Bounds on Li₃⁷⁺ (line, R = 0.8 bohr) carried over from other molecules

Two electrons move in the continuum around fixed nuclei: Li(1), Li(2) and Li(3) lie on a line in that order, with spacing R, where R = 0.8. In atomic units Ĥ = h₁ + h₂ + 1/r₁₂, with h = −∇²/2 − 3/r_Li(1) − 3/r_Li(2) − 3/r_Li(3). Energies omit the nuclear repulsion, 2·9/0.8 + 9/1.6 = 28.125. The point group is D∞h, of whose rotations about the z axis only multiples of 45° are used to sort the states. How well do certified results for other charges and sizes bound the energy E of its lowest singlet and triplet, with no new integral?

Bounds are rounded outwards (lower ones down, upper ones up), with L/κ and its weighted sum rounded down and the cost of missing charge up. Percentages come from the printed numbers.

Let another molecule have the certified lower bound L, and fit on some of these centres when enlarged κ times. Scaling gives κT − ΣZ/r + 1/r₁₂ ≥ L/κ with its charges Z, where T is the kinetic energy. Averaging over equivalent placings shares those charges out. From a library of solved molecules of comparable charge and size, a linear program picks some, with weights w that use no more repulsion than Ĥ has (Σw ≤ 1), and leave a share t = 1 − Σwκ ≥ 0 of T. If charges totalling z are missing once w is rounded down, they and tT are bounded like a hydrogenic atom, which costs z²/t for singlets and 5z²/(8t) for triplets. Then E is at least Σ wL/κ less that cost. Each row names a molecule, its charges and the centres that it is put on, and κ is the first two centres' distance here over that in the molecule (rounded up if irrational).

singlets of diatomics | L | κ | Z at Li(1) | Z at Li(2) | L/κ | w
Li₂⁴⁺ (3, 3) on Li(1), Li(2) | −13.512 | 0.8/1.25 = 0.64 | 1.5 | 3 | −21.113 | 0.625
N₂¹²⁺ (7, 7) on Li(1), Li(2) | −79.698 | 0.8/0.5 = 1.6 | 3.5 | 7 | −49.812 | 9/56
N₂¹²⁺ (7, 7) on Li(1), Li(3) | −62.137 | 1.6/1 = 1.6 | 7 | 0 | −38.836 | 3/14
weighted sum |  | 1 | 3 | 3 | −29.5232 | 1

No charge is missing, so E ≥ −29.5232.

singlets of up to three centres | L | κ | Z at Li(1) | Z at Li(2) | L/κ | w
He₃⁴⁺ (2, 2, 2) on Li(1), Li(2), Li(3) | −9.624 | 0.8/1.25 = 0.64 | 2 | 2 | −15.038 | 0.666
B₃¹³⁺ (5, 5, 5) on Li(1), Li(2), Li(3) | −73.053 | 0.8/0.4 = 2 | 5 | 5 | −36.527 | 0.193
B₃¹³⁺ (5, 5, 5) on Li(1), Li(2), Li(3) | −57.240 | 0.8/0.6 = 4/3 | 5 | 5 | −42.930 | 0.14
weighted sum |  | 37459/37500 | 2.997 | 2.997 | −23.0753 | 0.999

With z = 2·0.003 + 0.003 and t = 41/37500, E ≥ −23.0753 − 0.0741 = −23.1494. From above, the library's best singlet trial function for this shape, that of He₃⁴⁺ (2, 2, 2) on Li(1), Li(2), Li(3), with κ = 0.64, has T ≤ 3.835, 1/r₁₂ ≤ 0.928 and Σ1/r ≥ 1.977 at Li(1)/Li(3) and 3.237 at Li(2), so E ≤ 3.835/0.64² + (0.928 − 6·1.977 − 3·3.237)/0.64 ≤ −22.895.

triplets of diatomics | L | κ | Z at Li(1) | Z at Li(2) | L/κ | w
LiHe³⁺ (3, 2) on Li(2), Li(1) | −9.062 | 0.8/1.5 = 8/15 | 1 | 3 | −16.992 | 5/12
CB⁹⁺ (6, 5) on Li(2), Li(1) | −46.157 | 0.8/0.6 = 4/3 | 2.5 | 6 | −34.618 | 5/24
C₂¹⁰⁺ (6, 6) on Li(1), Li(3) | −44.837 | 1.6/1.25 = 1.28 | 6 | 0 | −35.029 | 0.3125
OC¹²⁺ (8, 6) on Li(2), Li(1) | −74.797 | 0.8/0.5 = 1.6 | 3 | 8 | −46.749 | 0.0625
weighted sum |  | 1 | 3 | 3 | −28.1605 | 1

No charge is missing, so E ≥ −28.1605.

triplets of up to three centres | L | κ | Z at Li(1) | Z at Li(2) | L/κ | w
He₃⁴⁺ (2, 2, 2) on Li(1), Li(2), Li(3) | −9.038 | 0.8/1.25 = 0.64 | 2 | 2 | −14.122 | 0.666
B₃¹³⁺ (5, 5, 5) on Li(1), Li(2), Li(3) | −65.605 | 0.8/0.4 = 2 | 5 | 5 | −32.803 | 0.193
B₃¹³⁺ (5, 5, 5) on Li(1), Li(2), Li(3) | −53.552 | 0.8/0.6 = 4/3 | 5 | 5 | −40.164 | 0.14
weighted sum |  | 37459/37500 | 2.997 | 2.997 | −21.3592 | 0.999

With z = 2·0.003 + 0.003 and t = 41/37500, E ≥ −21.3592 − 0.0464 = −21.4056. From above, the library's best triplet trial function for this shape, that of He₃⁴⁺ (2, 2, 2) on Li(1), Li(2), Li(3), with κ = 0.64, has T ≤ 4.547, 1/r₁₂ ≤ 0.596 and Σ1/r ≥ 2.275 at Li(1)/Li(3) and 2.539 at Li(2), so E ≤ 4.547/0.64² + (0.596 − 6·2.275 − 3·2.539)/0.64 ≤ −21.197.

Solving this system directly shows the losses. In brackets is each bound's distance from the direct upper bound, relative to the ionization energy (the ion's ground energy, from a separate trial function, less this level's upper bound: −12.304 + 22.935 = 10.631 for ¹Σg⁺, −12.304 + 21.215 = 8.911 for ³Σu⁺):

spin | direct enclosure | direct, without electron repulsion | carried lower bounds | carried upper bound
singlet | [−22.9355387, −22.9355239] | −24.614 (16%) | −29.5232 (62%), −23.1494 (2.0%) | −22.895 (0.38%)
triplet | [−21.2152448, −21.2152288] | −22.187 (11%) | −28.1605 (78%), −21.4056 (2.1%) | −21.197 (0.20%)

The carried bounds alone put the triplet at least 1.4894 above the singlet.